Width of the second band of the optical superlattice −0.4 cos 2x + cos 8x

An atom on the infinite line has H = −d²/dx² + V with V = −0.4 cos 2x + cos 8x, of period π, in recoil units. Bound the width of band 2, counting the lowest as 1.

Bounds are rounded outwards (lower ones down, upper ones up). Percentages, and bounds on the width for this V, come from the printed numbers.

V is even, so by Floquet theory gap n lies between the levels aₙ and bₙ that grow out of cos nx and sin nx. Band 2 runs from max(a₁, b₁) to min(a₂, b₂), and bounding all four as below shows that these are b₁ and b₂. Subdividing the period proves V ≥ v = −1.29, against −1.4 from the amplitudes alone.

b₁ is the lowest level among sin x, sin 3x, sin 5x, …, where
V sin x = 0.2 sin x − 0.2 sin 3x − 0.5 sin 7x + 0.5 sin 9x
V sin 3x = −0.2 sin x − 0.7 sin 5x + 0.5 sin 11x
V sin 5x = −0.7 sin 3x − 0.2 sin 7x + 0.5 sin 13x
Twice the mean of f(H − E)g, for f and g up to sin 5x, is the matrix

  [1.2 − E, −0.2, 0]
  [−0.2, 9 − E, −0.7]
  [0, −0.7, 25 − E]

At E = 1.195 its pivots in Gaussian elimination (exact in sign) are 0.00500, −0.195 and 26.3. As one is negative, min–max gives b₁ < 1.195. On the omitted waves H − E ≥ q² + v − E, where q ≥ 7 is the wave number. So the Schur complement is at least the matrix minus Σ uuᵀ/(q² + v − E), with u each wave's column of couplings. For the lower bound take E = 1.186:

omitted | u | denominator
sin 7x | (−0.5, 0, −0.2) | 49 − 1.29 − 1.186 = 46.524
sin 9x | (0.5, 0, 0) | 81 − 1.29 − 1.186 = 78.524
sin 11x | (0, 0.5, 0) | 121 − 1.29 − 1.186 = 118.524
sin 13x | (0, 0, 0.5) | 169 − 1.29 − 1.186 = 166.524

The entries that change are
(1, 1): 0.014 − 0.25/46.524 − 0.25/78.524 ≈ 0.005443
(1, 3): 0 − 0.1/46.524 ≈ −0.002149
(2, 2): 7.814 − 0.25/118.524 ≈ 7.811891
(3, 3): 23.814 − 0.04/46.524 − 0.25/166.524 ≈ 23.811639

The pivots become 0.00544, 0.463 and 22.5. As none is negative, b₁ ≥ 1.186.

b₂ is the lowest level among sin 2x, sin 4x, sin 6x, …, where
V sin 2x = −0.2 sin 4x − 0.5 sin 6x + 0.5 sin 10x
V sin 4x = −0.2 sin 2x − 0.5 sin 4x − 0.2 sin 6x + 0.5 sin 12x
V sin 6x = −0.5 sin 2x − 0.2 sin 4x − 0.2 sin 8x + 0.5 sin 14x
Up to sin 6x the matrix is

  [4 − E, −0.2, −0.5]
  [−0.2, 15.5 − E, −0.2]
  [−0.5, −0.2, 36 − E]

At E = 3.989 its pivots are 0.0110, 7.87 and −1.68. As one is negative, b₂ < 3.989. For the lower bound take E = 3.985:

omitted | u | denominator
sin 8x | (0, 0, −0.2) | 64 − 1.29 − 3.985 = 58.725
sin 10x | (0.5, 0, 0) | 100 − 1.29 − 3.985 = 94.725
sin 12x | (0, 0.5, 0) | 144 − 1.29 − 3.985 = 138.725
sin 14x | (0, 0, 0.5) | 196 − 1.29 − 3.985 = 190.725

The entries that change are
(1, 1): 0.015 − 0.25/94.725 ≈ 0.01236
(2, 2): 11.515 − 0.25/138.725 ≈ 11.51320
(3, 3): 32.015 − 0.04/58.725 − 0.25/190.725 ≈ 32.01301

The pivots become 0.0124, 8.28 and 3.48. As none is negative, b₂ ≥ 3.985.

So 2.79 ≤ b₂ − b₁ ≤ 2.803. With other numbers of waves in each sector:

waves | b₁ | b₂ | uncertainty/width | time
1 | [1.185, 1.201] | [3.985, 4.001] | 1.1% | 2 ms
2 | [1.1863, 1.1949] | [3.985, 3.997] | 0.74% | 2 ms
3 | [1.1863, 1.1949] | [3.9859, 3.9887] | 0.41% | 2 ms
4 | [1.1864, 1.1897] | [3.9859, 3.9887] | 0.22% | 2 ms
5 | [1.1865271, 1.1865290] | [3.9860022, 3.9860033] | 0.00011% | 2 ms

The width therefore lies in [2.7994732, 2.7994762], about 93% of the free value 4 − 1. Against b₂ ≈ 3.9860022 (from a more precise calculation), the upper bound from three waves, 3.9886057, is 0.0026035 too high and the lower one, 3.9859668, is 0.0000354 too low. Using the smallest denominator throughout would leave it 0.0016538 too low. Aronszajn's projection of V − v on the same waves leaves it 0.0000283 too low.

A band's Wannier function is centred on x = 0 if its two edges have the same parity, and on π/2 otherwise (Kohn, Zak). Certified with up to 24 waves, and rounded outwards:

band | bottom | top | centre
1 | a₀ ≥ −0.028 | a₁ ≤ 0.787 | 0
2 | b₁ ≥ 1.186 | b₂ ≤ 3.987 | 0
3 | a₂ ≥ 4.006 | b₃ ≤ 8.973 | π/2
4 | a₃ ≥ 8.997 | b₄ ≤ 15.500 | π/2

Changing one amplitude:

amplitude of cos 8x | width of band 2
−1 | [2.79, 2.80]
0 | [2.80, 2.81]
0.5 | [2.80, 2.81]
1 | [2.79, 2.80]
2 | [2.79, 2.80]
3 | [2.78, 2.79]